Anisotropic two-photon Rabi model: bounds on ⟨a†a⟩

A doublet (σz = ±1, σ₊ = σ₋† = |↑⟩⟨↓|) couples to an untruncated oscillator a. In units of a's quantum,
H = a†a + 0.25σz + 0.1(a²σ₊ + a†²σ₋) + 0.4(a†²σ₊ + a²σ₋).
Enclose ⟨a†a⟩ in the lowest of the states that H connects to |0,↓⟩ (no quanta).

Bounds are rounded outwards (lower ones down, upper ones up), and pivots are rounded down. Widths come from the printed numbers.

a²σ₊ annihilates |0,↓⟩, and a†²σ₊ and a†²σ₋ alternately generate |0,↓⟩, |2,↑⟩, |4,↓⟩, |6,↑⟩, |8,↓⟩, …. In this chain d(n) = ⟨n|H|n⟩ and β(n) = ⟨n−1|H|n⟩², counting sites from 0.
|4j,↓⟩: d(2j) = 4j − 0.25, β(2j) = 0.01(4j)(4j−1).
|4j+2,↑⟩: d(2j+1) = (4j+2) + 0.25 = 4j + 2.25, β(2j+1) = 0.16(4j+2)(4j+1).
Thus d = −0.25, 2.25, 3.75, 6.25, 7.75, 10.25, 11.75, 14.25, … and β = 0, 0.32, 0.12, 4.8, 0.56, 14.4, 1.32, 29.12, ….

The lowest state is a trial state for H + εa†a, whose lowest level therefore obeys E(ε) ≤ E(0) + ε⟨a†a⟩. So E(0) is needed from above, and E(±ε) from below. The state ψ = (100, −22, 2, −1) has Σψ² = 10489 and Σdψ² = −2500 + 1089 + 15 + 6.25 = −1389.75, and the links subtract 2(2200√0.32 + 44√0.12 + 2√4.8) ≥ 2528.2, so ⟨H⟩ ≤ (−1389.75 − 2528.2)/10489 ≤ −0.3735. Its own value of a†a, (968 + 16 + 6)/10489 ≈ 0.0944, is no bound.

For ε = 0.05, d(2j) = 4.2j − 0.25 and d(2j+1) = 4.2j + 2.35. For any weight q > 0, a link can lower the energy by at most qψ(n)² + (β/q)ψ(n−1)², by a completed square. So H ≥ diag R, with R(n) = d(n) − q(n) − β(n+1)/q(n+1) and q(0) = 0. The weights q(2j) = 0.625(4j) and q(2j+1) = 0.625(4j+2) give
R(2j) = 4.2j − 0.25 − 0.625(4j) − 0.256(4j+1) = 0.676j − 0.506,
R(2j+1) = 4.2j + 2.35 − 0.625(4j+2) − 0.016(4j+3) = 1.636j + 1.052.
Beyond site 3, R(n) ≥ R(4) = 0.846 ≥ x = −0.3693, so there the pivots of H − x, eliminated inwards by p(n) = d(n) − x − β(n+1)/p(n+1), are at least q(n). From q(4) = 5, rounding down:
p(3): 6.9193 − 0.56/5 → 6.8073
p(2): 4.3193 − 4.8/6.8073 → 3.6141
p(1): 2.7193 − 0.12/3.6141 → 2.686
p(0): 0.1193 − 0.32/2.686 → 0.0001
All are positive, so E(0.05) ≥ −0.3693.

For ε = −0.05, d(2j) = 3.8j − 0.25 and d(2j+1) = 3.8j + 2.15. The same q gives R(2j) = 0.276j − 0.506 and R(2j+1) = 1.236j + 0.852. Beyond site 3, R(n) ≥ R(4) = 0.046 ≥ x = −0.3786, and from q(4) = 5:
p(3): 6.3286 − 0.56/5 → 6.2166
p(2): 3.9286 − 4.8/6.2166 → 3.1564
p(1): 2.5286 − 0.12/3.1564 → 2.4905
p(0): 0.1286 − 0.32/2.4905 → 0.0001
So E(−0.05) ≥ −0.3786.

Hence ⟨a†a⟩ ≥ (−0.3693 + 0.3735)/0.05 = 0.084 and ⟨a†a⟩ ≤ (−0.3735 + 0.3786)/0.05 = 0.102. With more digits in the energies, and ⟨a†a⟩ ≈ 0.0934 as the scale:
last site kept | ε | lower | upper | width/⟨a†a⟩
1 | ±0.1 | 0.06 | 0.58 | 5.6
1 | ±0.01 | −0.13 | 0.31 | 4.7
1 | ±0.001 | −2.08 | 2.27 | 47
3 | ±0.1 | 0.086 | 0.102 | 0.17
3 | ±0.01 | 0.0920 | 0.0947 | 0.029
3 | ±0.001 | 0.087 | 0.100 | 0.14
7 | ±0.1 | 0.086 | 0.102 | 0.17
7 | ±0.01 | 0.0926 | 0.0941 | 0.016
7 | ±0.001 | 0.09329 | 0.09344 | 0.0016

The curvature −E″(0) ≈ 0.14 adds about 0.14|ε| to the width at small ε, while errors in the energies are divided by |ε|. From the row with last site 7 and ε = ±0.001, 0.09329 ≤ ⟨a†a⟩ ≤ 0.09344.